The lowest σ level of NBe¹⁰⁺ at R = 0.48, by local energies

In atomic units and in the 3D continuum, one electron has h = −∇²/2 − 7/r₁ − 4/r₂, with the two centres fixed 0.48 apart. Bound its lowest energy E.

Final and intermediate bounds are rounded outwards (lower ones down, upper ones up), with their coefficients and those of P rounded in the safe direction. Gaps come from the printed bounds.

1. The united atom. Giving the centres 7/11 and 4/11 of the kinetic energy makes h an average of two atoms of charge 11: E ≥ −11²/2 = −60.5.

2. Separation. Put ξ = (r₁ + r₂)/0.48, η = (r₂ − r₁)/0.48, x = (1 − η)/2 and ψ = (ξ + c)^σ·e^(βη − pξ)P(x), with σ = 5.28/(2p) − 1. Then hψ/ψ + 2p²/0.48² = (GP/P − f)/(2r₁r₂), where y = 1/(ξ + c),
f = σ[2pc + σ + 1 − 2(p(c² − 1) + cσ)y + (σ − 1)(c² − 1)y²] and GP = x(1 − x)(4(p² − β²)P + 4βP′ − P″) + (1 − 2x)((2β − 1.44)P − P′).
By Barta's inequality, P > 0 and GP ≥ P·max f prove that h is at least −2p²/R², with R the distance between the centres. P comes from the power series, and a polynomial is nonnegative on [0, 1] if its coefficients' running sums are.
At p = 2.2, σ = 5.28/4.4 − 1 = 0.2, and c = 1 gives f ≤ 1.12 − 0.08y ≤ 1.12 for 0 < y ≤ 1/2.
With β = 0.9, P = 1 − 0.8x + 2.8x² has GP − 1.12P = 0.04 + 0.328x + 9.272x² + 35.856x³ − 45.136x⁴, with running sums 0.04, 0.368, 9.64, 45.496, 0.36.
So E ≥ −2·2.2²/0.48² = −3025/72 ≥ −42.014.
At p = 2.01, σ = 5.28/4.02 − 1 ≈ 0.31343, and c = 0.9 gives f ≤ 1.546 + 0.063y + 0.041y² ≤ 1.591 for 0 < y ≤ 1/1.9.
With β = 1.1, P = 1 − 0.84x + 1.28x² + 0.22x³ + 1.01x⁴ has GP − 1.591P = 0.009 + 0.00244x + 0.043584x² − 0.009172x³ + 21.898666x⁴ − 10.368084x⁵ − 11.433604x⁶, with running sums 0.009, 0.01144, 0.055024, 0.045852, 21.944518, 11.576434, 0.14283.
So E ≥ −2·2.01²/0.48² = −4489/128 ≥ −35.071.
At p = 1.98, σ = 5.28/3.96 − 1 ≈ 0.33333, and c = 0.9 gives f ≤ 1.633 + 0.051y + 0.043y² ≤ 1.672 for 0 < y ≤ 1/1.9.
With β = 1.1, P = 1 − 0.92x + 1.07x² − 0.06x³ + 0.56x⁴ + 0.37x⁵ has GP − 1.672P = 0.008 − 0.00736x + 0.030688x² + 0.115104x³ − 0.072528x⁴ + 14.917152x⁵ − 10.762304x⁶ − 4.011392x⁷, with running sums 0.008, 0.00064, 0.031328, 0.146432, 0.073904, 14.991056, 4.228752, 0.21736.
So E ≥ −2·1.98²/0.48² = −1089/32 ≥ −34.032.
At p = 1.964, σ = 5.28/3.928 − 1 ≈ 0.34420, and c = 0.92 gives f ≤ 1.7066 − 0.0103y + 0.0347y² ≤ 1.7107 for 0 < y ≤ 1/1.92.
With β = 1.1, P = 1 − 0.951x + 0.971x² − 0.176x³ + 0.379x⁴ + 0.173x⁵ + 0.207x⁶ has GP − 1.7107P = 0.0003 + 0.0028997x + 0.002092316x² − 0.000185152x³ + 0.010010652x⁴ + 0.01004602x⁵ + 7.711673196x⁶ − 5.419407744x⁷ − 2.191961088x⁸, with running sums 0.0003, 0.0031997, 0.005292016, 0.005106864, 0.015117516, 0.025163536, 7.736836732, 2.317428988, 0.1254679.
So E ≥ −2·1.964²/0.48² ≥ −33.484.

3. A trial state. Take e^(−1.8ξ)Y with Y = 1 + 1.1η + 1.3η² + 0.7η³. The volume element is (ξ² − η²)dξ dη. So for charges Z₁ and Z₂ and a decay rate w in ξ, ⟨h⟩ = 2⟨w²(ξ² − 1) + (1 − η²)Y′²/Y² − R(Z₁ + Z₂)ξ − R(Z₁ − Z₂)η⟩/(R²⟨ξ² − η²⟩), with separate averages over ξ and η. The weight e^(−3.6ξ) on ξ > 1 gives ⟨ξ⟩ = 23/18 and ⟨ξ²⟩ = 277/162. Also
Y² = 1 + 2.2η + 3.81η² + 4.26η³ + 3.23η⁴ + 1.82η⁵ + 0.49η⁶ and (1 − η²)Y′² = 1.21 + 5.72η + 10.17η² + 5.2η³ − 6.97η⁴ − 10.92η⁵ − 4.41η⁶.
The weight Y² has mean 2.986 on |η| < 1, and gives ⟨η⟩ = 2768/4479, ⟨η²⟩ = 50753/94059 and ⟨(1 − η²)Y′²/Y²⟩ = 1288/1493. So
⟨h⟩ ≈ 2(1.8²·0.70988 + 0.862693 − 5.28·1.27778 − 1.44·0.617995)/(0.48²(1.70988 − 0.539587)), and ⟨h⟩ ≤ −33.184.

Result: −33.484 ≤ E ≤ −33.184. Relative to the trial state's total binding, 33.184, the gaps are 82.3% (united atom), 26.6% (P of degree 2), 5.7% (P of degree 4), 2.6% (P of degree 5) and 0.90% (P of degree 6). Numerical separation gives −33.217 (uncertified), 0.267 above the lower bound and 0.033 below the upper. At p = 1.964, the best functions of ξ and η would have max f ≈ 1.70921 and min GP/P ≈ 1.74475 (uncertified), where the proof has 1.7107 for both.
With the centres' own energy 28/0.48, the total lies between 24.849 and 25.150, at least 49.349 above the separated limit −49/2.

Second case. One electron has h = −∇²/2 − 7/r₁ − 4/r₂, with the two centres fixed 0.72 apart.

1. The united atom. As in the last case.

2. Separation. Put ξ = (r₁ + r₂)/0.72, η = (r₂ − r₁)/0.72, x = (1 − η)/2 and ψ = (ξ + c)^σ·e^(βη − pξ)P(x), with σ = 7.92/(2p) − 1. Then hψ/ψ + 2p²/0.72² = (GP/P − f)/(2r₁r₂), where y = 1/(ξ + c),
f = σ[2pc + σ + 1 − 2(p(c² − 1) + cσ)y + (σ − 1)(c² − 1)y²] and GP = x(1 − x)(4(p² − β²)P + 4βP′ − P″) + (1 − 2x)((2β − 2.16)P − P′).
At p = 3.3, σ = 7.92/6.6 − 1 = 0.2, and c = 1 gives f ≤ 1.56 − 0.08y ≤ 1.56 for 0 < y ≤ 1/2.
With β = 1.5, P = 1 − 0.8x + 6.7x² + 6.6x³ has GP − 1.56P = 0.08 + 0.256x + 0.312x² + 360.792x³ − 133.344x⁴ − 228.096x⁵, with running sums 0.08, 0.336, 0.648, 361.44, 228.096, 0.
So E ≥ −2·3.3²/0.72² = −3025/72 ≥ −42.014.
At p = 2.95, σ = 7.92/5.9 − 1 ≈ 0.34237, and c = 0.9 gives f ≤ 2.278 + 0.173y + 0.043y² ≤ 2.381 for 0 < y ≤ 1/1.9.
With β = 1.9, P = 1 − 0.8x + 2.5x² + 2.5x³ + 6.6x⁴ + 10x⁵ has GP − 2.381P = 0.059 + 0.0028x + 0.6855x² + 0.5685x³ + 12.5494x⁴ + 533.819x⁵ − 343.542x⁶ − 203.7x⁷, with running sums 0.059, 0.0618, 0.7473, 1.3158, 13.8652, 547.6842, 204.1422, 0.4422.
So E ≥ −2·2.95²/0.72² ≥ −33.575.
At p = 2.83, σ = 7.92/5.66 − 1 ≈ 0.39929, and c = 0.9 gives f ≤ 2.593 + 0.143y + 0.046y² ≤ 2.682 for 0 < y ≤ 1/1.9.
With β = 2, P = 1 − 0.85x + 1.14x² + 0.48x³ + 1.65x⁴ + 2.42x⁵ + 3.53x⁶ has GP − 2.682P = 0.008 + 0.0113x + 0.06226x² − 0.048516x³ + 0.040804x⁴ + 0.172012x⁵ + 221.369552x⁶ − 164.630884x⁷ − 56.605668x⁸, with running sums 0.008, 0.0193, 0.08156, 0.033044, 0.073848, 0.24586, 221.615412, 56.984528, 0.37886.
So E ≥ −2·2.83²/0.72² ≥ −30.899.

3. A trial state. Take e^(−2.6ξ)Y with Y = 1 + 1.8η + 2.3η² + 3η³ + 2η⁴. The weight e^(−5.2ξ) on ξ > 1 gives ⟨ξ⟩ = 31/26 and ⟨ξ²⟩ = 493/338. Also
Y² = 1 + 3.6η + 7.84η² + 14.28η³ + 20.09η⁴ + 21η⁵ + 18.2η⁶ + 12η⁷ + 4η⁸ and (1 − η²)Y′² = 3.24 + 16.56η + 50.32η² + 95.04η³ + 101.04η⁴ + 32.4η⁵ − 90.6η⁶ − 144η⁷ − 64η⁸.
The weight Y² has mean 48041/4500 on |η| < 1, and gives ⟨η⟩ = 37752/48041, ⟨η²⟩ ≈ 0.670414 and ⟨(1 − η²)Y′²/Y²⟩ ≈ 1.88908. So
⟨h⟩ ≈ 2(2.6²·0.45858 + 1.88908 − 7.92·1.19231 − 2.16·0.785829)/(0.72²(1.45858 − 0.670414)), and ⟨h⟩ ≤ −30.110.

Result: −30.899 ≤ E ≤ −30.11. Relative to the trial state's total binding, 30.11, the gaps are 101% (united atom), 39.5% (P of degree 3), 11.5% (P of degree 5) and 2.6% (P of degree 6). Numerical separation gives −30.135 (uncertified). At p = 2.83, the best functions of ξ and η would have max f ≈ 2.6721 and min GP/P ≈ 2.8271 (uncertified), where the proof has 2.682 for both.
With the centres' own energy 28/0.72, the total lies between 7.989 and 8.779, at least 32.489 above the separated limit −49/2.